An electron in a nanocrystal of cubic symmetry with 26 facets

In nm, the crystal is cut out by x ≤ 4, x + y ≤ 7 and x + y + z ≤ 10, with their images under every permutation and sign change of x, y and z. Bound the lowest eigenvalue λ of the continuum −∇² with hard walls, and the confinement energy 38.1λ/m meV for an effective mass of m = 0.04 electron masses.

Bounds are rounded outwards (lower ones down, upper ones up). Gaps, percentages and energies in meV come from the printed bounds.

facet | copies | corners | area | distance from (0, 0, 0) | copies×area/distance
x = 4 | 6 | (4, −3, −3), (4, 3, −3), (4, 3, 3), (4, −3, 3) | 36 | 4 | 54
x + y = 7 | 12 | (4, 3, −3), (3, 4, −3), (3, 4, 3), (4, 3, 3) | 6√2 | 7√2/2 | 144/7
x + y + z = 10 | 8 | (4, 3, 3), (3, 4, 3), (3, 3, 4) | √3/2 | 10√3/3 | 6/5

The volume is 288 + 168 + 40/3 = 1408/3, and a ball of that volume has a lower level (Faber–Krahn), so λ ≥ 0.4246. A trial state that is constant on scaled copies of the surface gives λ ≤ π²Σ(area/distance)/(3×volume) ≈ π²×75.771/(3×469.33), at most 0.5312.

The section at height z or −z has the area S = 62 for 0 ≤ z ≤ 3 and 164 − 40z + 2z² for 3 ≤ z ≤ 4. By Faber–Krahn in the plane it costs at least V = (2.4048255…)²π/S, so the lowest level of −f″ + Vf is a lower bound. With each slab's least V, integrate −f″ + Vf = 0.447f downwards from f(4) = 0:

down to z | largest S | V ≥ | −f′/f
3.75 | 42.13 | 0.431 | 4.00
3.5 | 48.50 | 0.374 | 1.99
3.25 | 55.13 | 0.329 | 1.31
3 | 62.00 | 0.293 | 0.956
2.75 | 62.00 | 0.293 | 0.740
2.5 | 62.00 | 0.293 | 0.591
2.25 | 62.00 | 0.293 | 0.481
2 | 62.00 | 0.293 | 0.395
1.75 | 62.00 | 0.293 | 0.324
1.5 | 62.00 | 0.293 | 0.264
1.25 | 62.00 | 0.293 | 0.212
1 | 62.00 | 0.293 | 0.164
0.75 | 62.00 | 0.293 | 0.121
0.5 | 62.00 | 0.293 | 0.080
0.25 | 62.00 | 0.293 | 0.040
0 | 62.00 | 0.293 | 0.0015

With no node and f still growing at the middle, λ ≥ 0.447. Among states even under x → −x, y → −y and z → −z, Liu's Crouzeix–Raviart bound (8976 faces) puts the first two levels above 0.443 and 1.43. Given the second, Lehmann–Goerisch turns each Ritz upper bound into a lower one, here with polynomials on 94 tetrahedra:

degree | functions | lower | upper | gap/upper | time
2 | 124 | 0.4652 | 0.4699 | 1.0% | 20 ms
3 | 418 | 0.46668 | 0.46701 | 0.071% | 50 ms
4 | 992 | 0.466783 | 0.466856 | 0.016% | 0.1 s
6 | 3356 | 0.4668092 | 0.4668193 | 0.0022% | 0.6 s

With 0.4668092 ≤ λ ≤ 0.4668193, the energy is 444.635 to 444.646 meV, of which Faber–Krahn proves 91% and the slices 96%. The lowest level that is odd under x → −x lies in [0.93665, 0.93693], by the same method, so it is 447.51 to 447.80 meV higher.